A particle in a polyiamond of 27 triangles

·· ·· ·· ·· ·· ·· ▲A ·· ··
▼B ▲C ·· ▲D ▼E ▲F ▼G ▲H ··
▲I ▼J ▲K ▼L ▲M ▼N ▲O ▼P ▲Q
▼R ·· ▼S ▲T ▼U ▲V ▼W ▲X ▼Y
·· ·· ·· ·· ·· ▼Z ·· ▼a ··

These equilateral triangles of side 1 are joined along their common edges. Bound the lowest eigenvalue λ₁ of the continuum −∇² with hard walls. Which corners limit the accuracy?

Bounds are rounded outwards (lower ones down, upper ones up), and the tabulated levels μ are rounded down. Gaps come from the printed bounds.

The area is 27√3/4, so Faber–Krahn gives λ₁ ≥ 1.554. Along the three lattice directions, chord lengths ℓ are at most (5, 4, 4) in N; (5, 4, 3) in M and O; (4, 4, 3) in F, T, U and W. Each chord costs at least π²/ℓ², |∇ψ|² is 2/3 of the three squared derivatives' sum, and no triangle, listed or not, has a smaller Σ1/ℓ² than the first, so λ₁ ≥ (2π²/3)(1/25 + 1/16 + 1/16) ≥ 1.085.

Crouzeix–Raviart functions are linear on each triangle and match only at edge midpoints. Their lowest level μ obeys μu = 16u − 4s, where s sums u over the other edges of an edge's two triangles. By Collatz–Wielandt, the largest s/u for any positive u on the 31 inner edges bounds μ from below:

edge | u | s | s/u ≤
AG | 24 | 50 + 32 = 82 | 3.417
BC | 4 | 13 | 3.250
CJ | 13 | 4 + 13 + 29 = 46 | 3.539
DE | 24 | 41 + 43 = 84 | 3.500
DL | 41 | 24 + 48 + 72 = 144 | 3.513
EF | 43 | 24 + 50 + 77 = 151 | 3.512
FG | 50 | 24 + 43 + 77 + 32 = 176 | 3.520
FN | 77 | 43 + 50 + 89 + 89 = 271 | 3.520
GH | 32 | 24 + 50 + 39 = 113 | 3.532
HP | 39 | 32 + 69 + 36 = 137 | 3.513
IJ | 13 | 13 + 4 + 29 = 46 | 3.539
IR | 4 | 13 | 3.250
JK | 29 | 13 + 13 + 48 + 28 = 102 | 3.518
KL | 48 | 41 + 29 + 28 + 72 = 170 | 3.542
KS | 28 | 29 + 48 + 21 = 98 | 3.500
LM | 72 | 41 + 48 + 89 + 77 = 255 | 3.542
MN | 89 | 77 + 72 + 77 + 89 = 315 | 3.540
MU | 77 | 72 + 89 + 46 + 65 = 272 | 3.533
NO | 89 | 77 + 89 + 69 + 80 = 315 | 3.540
OP | 69 | 39 + 89 + 80 + 36 = 244 | 3.537
OW | 80 | 89 + 69 + 68 + 57 = 283 | 3.538
PQ | 36 | 39 + 69 + 19 = 127 | 3.528
QY | 19 | 36 + 29 = 65 | 3.422
ST | 21 | 28 + 46 = 74 | 3.524
TU | 46 | 77 + 21 + 65 = 163 | 3.544
UV | 65 | 77 + 46 + 68 + 38 = 229 | 3.524
VW | 68 | 80 + 65 + 38 + 57 = 240 | 3.530
VZ | 38 | 65 + 68 = 133 | 3.500
WX | 57 | 80 + 68 + 29 + 25 = 202 | 3.544
XY | 29 | 19 + 57 + 25 = 101 | 3.483
Xa | 25 | 57 + 29 = 86 | 3.440

So μ ≥ 16 − 4×202/57 = 104/57, from WX. Liu's bound 1/λ₁ ≤ 1/μ + (0.1893h)² allows for what such functions miss on triangles of side h. With h = 1 it gives λ₁ ≥ 1.712. From above, take a continuous piecewise linear ψ with these values on the lattice with h = 1/2, where dots lie on the wall:

                             ·
                           ·   ·
 ·   ·   ·       ·   ·   ·   3   ·
   ·   0   ·   ·   6   9  10   7   ·
     ·   1   ·   8  14  16  15   8   ·
   ·   1   3   8  15  19  19  15   7   ·
 ·   0   ·   5  11  16  18  16  11   5   ·
   ·   ·   ·   5   8  11  11   9   5   ·
     ·       ·   ·   ·   4   ·   3   ·
                       ·   ·   ·   ·
                         ·       ·

With Σψ² = 3966 and Σψψ′ = 10260 over neighbouring pairs, λ₁ ≤ 32(11898 − 10260)/(11898 + 10260) ≤ 2.366. On finer meshes, the same two methods give:

h | edges | μ | lower | upper | gap/upper | time
1/2 | 143 | 2.068 | 2.030 | 2.356 | 14% | 20 ms
1/4 | 610 | 2.139 | 2.128 | 2.242 | 5.1% | 30 ms
1/8 | 2516 | 2.166 | 2.163 | 2.205 | 1.9% | 70 ms
1/16 | 10216 | 2.176 | 2.175 | 2.192 | 0.78% | 0.8 s (also bounding λ₂ to λ₅)

The finest mesh also proves λ₂ ≥ ρ = 4.67. For a normalized trial state u of energy Λ < ρ and a field σ with div σ = −Λu, let η² = ∫|σ − ∇u|². Lehmann–Goerisch gives 1/λ₁ ≤ 1/Λ + ρη²/(Λ²(ρ − Λ)).

degree | triangles | η² | lower | upper Λ | gap/upper | time
2 | 108 | 0.0274 | 2.152 | 2.2033 | 2.3% | 30 ms
4 | 108 | 0.0067 | 2.175 | 2.188 | 0.59% | 40 ms
2 | 236, graded | 0.00415 | 2.1795 | 2.18736 | 0.36% | 20 ms
4 | 364, graded | 3.2×10⁻⁵ | 2.183609 | 2.1836701 | 0.0028% | 70 ms

At a corner of angle θ, ψ grows as r to the power 180°/θ. With degree 4 and no grading, the small triangles that touch singular corners hold these shares of η²:

corner shared by | angle | exponent | share
VWXZa | 300° | 3/5 | 53.2%
CDJKL | 300° | 3/5 | 24.8%
TUVZ | 240° | 3/4 | 9.2%
AEFG | 240° | 3/4 | 7.0%
IJKRS | 300° | 3/5 | 5.2%
BCIJ | 240° | 3/4 | 0.1%
the other five together | – | – | 0.2%

The rest of the mesh holds 0.3%.